Temple's bound for H₁₂¹¹⁺ as a twisted hexagonal prism

Nuclei 1–6 (charge 1) are at height z = 0.5, 1 from the z axis, at azimuths 7.5°, 67.5°, …, 307.5°; nuclei 7–12 (charge 1) are at height z = −0.5, 1 from the z axis, at azimuths −7.5°, 52.5°, …, 292.5°. They are held fixed. An electron in ℝ³, at distances r₁, …, r₁₂ from them, has H = −½Δ − 1/r₁ − … − 1/r₁₂ in atomic units. We enclose its ground energy E from a trial function's mean ⟨H⟩ and variance σ².

Bounds are rounded outwards (lower ones down, upper ones up), and gaps come from the printed numbers. Each basis's ⟨H⟩ and Eckart's numerator are rounded up, and ρ and Eckart's denominator down.

The point group D₆ makes all 12 sites equivalent. The distances, which the sums use unrounded, are
site | to 1–12 | others' charge/distance, summed | ⟨H⟩ in its 1s orbital
1 | 1 (×2), 1.03, 1.26, 1.58, 1.73 (×2), 1.88, 2, 2.10, 2.22 | 7.51 | −6.80

The ground state has no node, so the group leaves it unchanged, and all trial functions below are invariant too. If ρ is at most the next level of that symmetry, then ⟨(H−E)(H−ρ)⟩ ≥ 0, so E ≥ ⟨H⟩ − σ²/(ρ − ⟨H⟩) once ⟨H⟩ < ρ. Birman–Schwinger with N Sturmian shells on each of the 12 sites and a bounded tail certifies these floors under the first three such levels:
N | lowest | second | third | time
2 | −11.8 | −9.41 | −9.14 | 10 ms
4 | −9.26 | −5.93 | −5.36 | 10 ms
6 | −9.18 | −5.71 | −5.17 | 20 ms
8 | −9.17 | −5.70 | −5.16 | 80 ms
12 | −9.17 | −5.70 | −5.16 | 0.6 s
16 | −9.162 | −5.690 | −5.154 | 4.7 s
So take ρ = −5.69.

As a first trial function u, add up
10e^(−1.2rᵢ²) + 5e^(−8rᵢ²) for i = 1–12.
With T = −½Δ and V = T − H, normalized u has ⟨T⟩ = 0.91, ⟨V⟩ = 9.71, ‖Tu‖² = 2.42, 2⟨Tu,Vu⟩ = 21.62 and ⟨V²⟩ = 98.64. So ⟨H⟩ is in [−8.80, −8.79] and σ² = ‖Hu‖² − ⟨H⟩² ≈ 2.42 − 21.62 + 98.64 − 77.41, from unrounded integrals, is at most 2.03, which gives E ≥ −8.80 − 2.03/3.1 ≥ −9.46.

Now give each site Gaussians with exponents 0.06×2.5ʲ, j = 0–31 for s, 1–10 for p, 1–6 for d and 2–4 for f, and keep their combinations of that symmetry; the interval integrals take 22 s. Temple uses the Ritz vector, and Lehmann's bound is Temple's maximized over the basis, which grows in j or in angular momentum, whichever gives the smaller σ². The split is the percentage of σ² within 0.08 of a site, from 0.08 to 0.8, and beyond 0.8 (uncertified).
basis | size | ⟨H⟩ | σ² ≤ | split | Temple | Lehmann | its gap/(−E)
s, j≤3 | 4 | −8.806 | 2.87 | 23/55/22 | −9.73 | −9.62 | 8.9%
sp, j≤3 | 13 | −9.099 | 1.40 | 41/49/10 | −9.51 | −9.48 | 4.2%
sp, j≤6 | 25 | −9.143 | 0.682 | 69/21/10 | −9.35 | −9.33 | 2.0%
sp, j≤10 | 41 | −9.1449 | 0.257 | 39/35/26 | −9.220 | −9.197 | 0.57%
spd, j≤10 | 71 | −9.1608 | 0.0961 | 98/1/1 | −9.189 | −9.174 | 0.14%
spd, j≤15 | 76 | −9.16083 | 0.0112 | 87/6/7 | −9.1641 | −9.1639 | 0.034%
spd, j≤20 | 81 | −9.160835 | 0.00259 | 42/27/31 | −9.16159 | −9.16136 | 0.0057%
spdf, j≤20 | 102 | −9.160898 | 0.00117 | 88/8/4 | −9.16124 | −9.16121 | 0.0034%
spdf, j≤25 | 107 | −9.1608981 | 0.000270 | 48/35/17 | −9.160976 | −9.160959 | 0.00066%
spdf, j≤31 | 113 | −9.1608981 | 0.000180 | 21/53/26 | −9.160950 | −9.160932 | 0.00037%
In the last row Temple's bound is 0.000180/3.47 ≈ 5.2×10⁻⁵ under ⟨H⟩, and beats the Sturmian floor −9.162.

Raising the top exponent from 572 to 55879 divides σ² by 8.6 and lifts Temple's bound by 0.025, while the unrounded ⟨H⟩ moves by 6×10⁻⁶. In the row spd, j≤10, Lehmann's vector cuts Temple's error, measured from −9.1608981, 2.1-fold although only 39% of it is the wanted state; 61% is the last row's second Ritz state, at −5.69.

Leaving out some of the 113 functions moves the two unrounded bounds as follows:
left out | ⟨H⟩ rises by | Lehmann falls by
j>10 | 6.3×10⁻⁶ | 0.0047
exponents up to 0.15 | 9.6×10⁻⁷ | 2.9×10⁻⁶
p | 0.0016 | 0.0052
d | 0.0012 | 0.00082
f | 6.2×10⁻⁵ | 9.9×10⁻⁵

The second level's floor from N = 2, −9.41, is under E itself and can't serve as ρ. With ρ = −5.93 from N = 4, Temple's last gap would be 5.6×10⁻⁵ in place of 5.2×10⁻⁵. Ignoring symmetry, ρ couldn't exceed the first excited level, about −7.81 (uncertified), which would widen the gap at least 2.5-fold. Lehmann's method with two levels under ρ = −5.16 gives E ≥ −9.160929. Its floor for the second level of this symmetry is no better than the Sturmian one, which, with the second Ritz value, puts that level in [−5.69000, −5.68911], which is [3.47089, 3.47182] above E. By Eckart's inequality, at most (⟨H⟩ − E)/(ρ − E) ≤ 3.1×10⁻⁵/3.47 ≤ 9.0×10⁻⁶ of the last Ritz vector's squared norm lies outside the true state. Altogether −9.160929 ≤ E ≤ −9.1608981.